The least kinetic energy at given moments

(a) A state of a particle on the unit 4-sphere has ⟨c⟩ = 4/21, ⟨c²⟩ = 31/147, ⟨c³⟩ = 4/49, ⟨c⁴⟩ = 41/441, ⟨c⁵⟩ = 20/441 and ⟨c⁶⟩ = 85/1617, where c = cos θ and θ is the angle from a pole. Bound the least possible value T of ‖∇ψ‖² for such a state, with ‖ψ‖ = 1.
(b) As in (a), with ⟨c⟩ = 4/9, ⟨c²⟩ = 19/63, ⟨c³⟩ = 4/21, ⟨c⁴⟩ = 29/189, ⟨c⁵⟩ = 20/189 and ⟨c⁶⟩ = 65/693.
(c) As in (a), with ⟨c⟩ = 3/7, ⟨c²⟩ = 17/49, ⟨c³⟩ = 9/49, ⟨c⁴⟩ = 9/49, ⟨c⁵⟩ = 5/49 and ⟨c⁶⟩ = 185/1617.

Bounds are rounded outwards (lower ones down, upper ones up). Gaps and percentages come from the rounded numbers as printed.

(a) Every real W(θ) gives T ≥ ⟨div W − W²⟩, where div W = W′ + 3W cot θ. For W = ΣaᵢWᵢ that is a·b − a·Ma, with bᵢ = ⟨div Wᵢ⟩ and Mᵢⱼ = ⟨WᵢWⱼ⟩, and it is largest at Ma = b/2.

Take W₁ = sin θ:
  b₁ = ⟨4c⟩ = 16/21
  M₁₁ = ⟨−c² + 1⟩ = −31/147 + 1 = 116/147
The best field is W = (14/29) sin θ, so T ≥ ((14/29)·(16/21))/2 = 16/87 > 0.1839080.

Add W₂ = c sin θ:
  b₂ = ⟨5c² − 1⟩ = 155/147 − 1 = 8/147
  M₁₂ = ⟨−c³ + c⟩ = −4/49 + 4/21 = 16/147
  M₂₂ = ⟨−c⁴ + c²⟩ = −41/441 + 31/147 = 52/441
The best field is W = (170/329 − 81c/329) sin θ, so T ≥ ((170/329)·(16/21) − (81/329)·(8/147))/2 = 9196/48363 > 0.1901453.

Add W₃ = c² sin θ:
  b₃ = ⟨6c³ − 2c⟩ = 24/49 − 8/21 = 16/147
  M₁₃ = ⟨−c⁴ + c²⟩ = −41/441 + 31/147 = 52/441
  M₂₃ = ⟨−c⁵ + c³⟩ = −20/441 + 4/49 = 16/441
  M₃₃ = ⟨−c⁶ + c⁴⟩ = −85/1617 + 41/441 = 4/99
The best field is W = (726c²/5653 − 1533c/5653 + 2832/5653) sin θ, so T ≥ ((2832/5653)·(16/21) − (1533/5653)·(8/147) + (726/5653)·(16/147))/2 > 0.1904569.

The given moments are those of ψ = 1 + c/2, as follows from ⟨cⁿ⁺²⟩/⟨cⁿ⟩ = (n + 1)/(n + 5) and odd moments vanishing on the bare measure. In those averages
  norm = ⟨c²/4 + c + 1⟩ = 1/20 + 1 = 21/20
  kinetic = ⟨−c²/4 + 1/4⟩ = −1/20 + 1/4 = 1/5
so T ≤ (1/5)/(21/20) = 4/21 < 0.1904762.

So 0.1904569 ≤ T ≤ 0.1904762, a gap of 0.010% of the upper bound. The successive lower bounds 0.1839080, 0.1901453 and 0.1904569 reach 96.6%, 99.83% and 99.990% of it.

(b) Take W₁ = sin θ:
  b₁ = ⟨4c⟩ = 16/9
  M₁₁ = ⟨−c² + 1⟩ = −19/63 + 1 = 44/63
The best field is W = (14/11) sin θ, so T ≥ ((14/11)·(16/9))/2 = 112/99 > 1.13.

Add W₂ = c sin θ:
  b₂ = ⟨5c² − 1⟩ = 95/63 − 1 = 32/63
  M₁₂ = ⟨−c³ + c⟩ = −4/21 + 4/9 = 16/63
  M₂₂ = ⟨−c⁴ + c²⟩ = −29/189 + 19/63 = 4/27
The best field is W = (50/29 − 36c/29) sin θ, so T ≥ ((50/29)·(16/9) − (36/29)·(32/63))/2 = 2224/1827 > 1.21.

Add W₃ = c² sin θ:
  b₃ = ⟨6c³ − 2c⟩ = 8/7 − 8/9 = 16/63
  M₁₃ = ⟨−c⁴ + c²⟩ = −29/189 + 19/63 = 4/27
  M₂₃ = ⟨−c⁵ + c³⟩ = −20/189 + 4/21 = 16/189
  M₃₃ = ⟨−c⁶ + c⁴⟩ = −65/693 + 29/189 = 124/2079
The best field is W = (−264c²/127 − 12c/127 + 222/127) sin θ, so T ≥ ((222/127)·(16/9) − (12/127)·(32/63) − (264/127)·(16/63))/2 = 3376/2667 > 1.26.

The given moments are those of ψ = 1 + 2c, as follows from ⟨cⁿ⁺²⟩/⟨cⁿ⟩ = (n + 1)/(n + 5) and odd moments vanishing on the bare measure. In those averages
  norm = ⟨4c² + 4c + 1⟩ = 4/5 + 1 = 9/5
  kinetic = ⟨−4c² + 4⟩ = −4/5 + 4 = 16/5
so T ≤ (16/5)/(9/5) = 16/9 < 1.78.

So 1.26 ≤ T ≤ 1.78, a gap of 29% of the upper bound. The successive lower bounds 1.13, 1.21 and 1.26 reach 63%, 68% and 71% of it.

(c) Take W₁ = sin θ:
  b₁ = ⟨4c⟩ = 12/7
  M₁₁ = ⟨−c² + 1⟩ = −17/49 + 1 = 32/49
The best field is W = (21/16) sin θ, so T ≥ ((21/16)·(12/7))/2 = 9/8 > 1.12.

Add W₂ = c sin θ:
  b₂ = ⟨5c² − 1⟩ = 85/49 − 1 = 36/49
  M₁₂ = ⟨−c³ + c⟩ = −9/49 + 3/7 = 12/49
  M₂₂ = ⟨−c⁴ + c²⟩ = −9/49 + 17/49 = 8/49
The best field is W = (9c/14 + 15/14) sin θ, so T ≥ ((15/14)·(12/7) + (9/14)·(36/49))/2 = 396/343 > 1.15.

Add W₃ = c² sin θ:
  b₃ = ⟨6c³ − 2c⟩ = 54/49 − 6/7 = 12/49
  M₁₃ = ⟨−c⁴ + c²⟩ = −9/49 + 17/49 = 8/49
  M₂₃ = ⟨−c⁵ + c³⟩ = −5/49 + 9/49 = 4/49
  M₃₃ = ⟨−c⁶ + c⁴⟩ = −185/1617 + 9/49 = 16/231
The best field is W = (−297c²/64 + 63c/32 + 111/64) sin θ, so T ≥ ((111/64)·(12/7) + (63/32)·(36/49) − (297/64)·(12/49))/2 = 1287/784 > 1.64.

The given moments are those of ψ = 1 + 3c, as follows from ⟨cⁿ⁺²⟩/⟨cⁿ⟩ = (n + 1)/(n + 5) and odd moments vanishing on the bare measure. In those averages
  norm = ⟨9c² + 6c + 1⟩ = 9/5 + 1 = 14/5
  kinetic = ⟨−9c² + 9⟩ = −9/5 + 9 = 36/5
so T ≤ (36/5)/(14/5) = 18/7 < 2.58.

So 1.64 ≤ T ≤ 2.58, a gap of 36% of the upper bound. The successive lower bounds 1.12, 1.15 and 1.64 reach 43%, 45% and 64% of it.